Two electrons in a tilted lattice of three wells, in one dimension

Two electrons (ħ = m = 1) move in the continuum between hard walls at x = ±3, in the potential v(x) = −0.5 cos(πx) + 0.2x. They have the softened Coulomb repulsion w(r) = 2/√(r² + 0.25). E is the lowest singlet, and E′ the lowest triplet.

Bounds, including those on w, one-electron levels and Onsager's cost, are rounded outwards (lower ones down, upper ones up). Gaps come from the printed numbers.

The lowest one-electron levels are:
orbital | free wavenumber | energy to first order in v | certified at least
1 | (1/6)π | 0.137 + 0 | −0.003
2 | (1/3)π | 0.548 + 0 | 0.482
3 | (1/2)π | 1.234 − 0.250 | 1.076
4 | (2/3)π | 2.193 + 0 | 2.212
5 | (5/6)π | 3.427 + 0 | 3.447
Dropping w gives E ≥ −2 × 0.003 = −0.006, and w ≥ w(6) ≥ 0.332 raises that to 0.326.

Onsager: w is positive definite, so the two electrons with countercharges 0.7 and 0.7 at −1.75 and 1 have energy ≥ 0, self-terms included. In place of their repulsion, v gains 0.7w(|x + 1.75|) + 0.7w(|x − 1|), at a cost of ½(2 + 0.7² + 0.7²)w(0) + 0.49w(2.75) ≤ 6.311. The new levels give E ≥ 2 × 2.362 − 6.311 = −1.587, worse than dropping w.

A preliminary trial state gives E ≤ 1.36. Bazley's inequality w ≥ P[P(w + c)⁻¹P]⁻¹P − c holds for any projection P and shift c > 0. If P keeps the orbital products with energy under the cutoff 1.36 + c, all others stay at or above 1.36, and a finite matrix gives the bound. For the orbitals (1,1) alone, ⟨w⟩ ≈ 2.145 would become 1/0.5533 − 0.15 ≈ 1.657 at c = 0.15. The cutoff 1.51 keeps (1,1), (1,2), (1,3) and (2,2), where 1/(w + 0.15) ≈ [[0.553, −0.104, 0.106, −0.198], [−0.104, 0.545, −0.264, 0.103], [0.106, −0.264, 0.912, −0.200], [−0.198, 0.103, −0.200, 0.760]]. From unrounded entries and orbital energies, H becomes [[1.8859, 0.2717, −0.0540, 0.4819], [0.2717, 2.5121, 0.5839, −0.0705], [−0.0540, 0.5839, 2.2511, 0.2561], [0.4819, −0.0705, 0.2561, 2.3329]], which gives 1.349. The final trial state's main configurations in the first eight orbitals have these uncertified weights.
orbitals | energy | in that matrix's lowest state | in the final trial state
(1,1) | −2 × 0.003 = −0.006 | 0.4394 | 0.4276
(2,2) | 2 × 0.482 = 0.964 | 0.2164 | 0.2107
(1,3) | −0.003 + 1.076 = 1.073 | 0.1850 | 0.1910
(1,2) | −0.003 + 0.482 = 0.479 | 0.1592 | 0.1682
(1,4) | −0.003 + 2.212 = 2.209 | left out | 0.0017
(1,5) | −0.003 + 3.447 = 3.444 | left out | 0.0003
(2,3) | 0.482 + 1.076 = 1.558 | left out | 0.0003
all others | – | under 0.0005 | 0.0002

Rayleigh–Ritz gives upper bounds, and gaps are relative to w's effect, 1.36.
c | cutoff | states | lower | upper | gap | time
0.15 | 1.51 | 4 | 1.349 | 1.363 | 1.0% | 30 ms
3 | 4.36 | 11 | 1.35388 | 1.35431 | 0.032% | 20 ms
10 | 11.36 | 31 | 1.353990 | 1.354017 | 0.0020% | 30 ms
30 | 31.36 | 88 | 1.3539980 | 1.3539995 | 0.00011% | 30 ms
So 1.3539980 ≤ E ≤ 1.3539995. The trial state has ⟨w⟩ ≈ 0.861 and largest natural occupations 1.391, 0.594, 0.015, under 0.001.

The same method encloses the other state.
state | bound without w | main orbitals and weight | lower | upper | minus E
lowest triplet | 0.479 | (1,2), 85% | 1.3830593 | 1.3830608 | [0.0290598, 0.0290628]

Other repulsions give:
w | E | E′ − E
0.2/√(r² + 0.25) | [0.20005, 0.20006] | [0.38316, 0.38318]
0.5/√(r² + 0.25) | [0.47376, 0.47378] | [0.25876, 0.25879]
1/√(r² + 0.25) | [0.84029, 0.84031] | [0.12552, 0.12555]
3/√(r² + 0.25) | [1.74489, 1.74490] | [0.00777, 0.00779]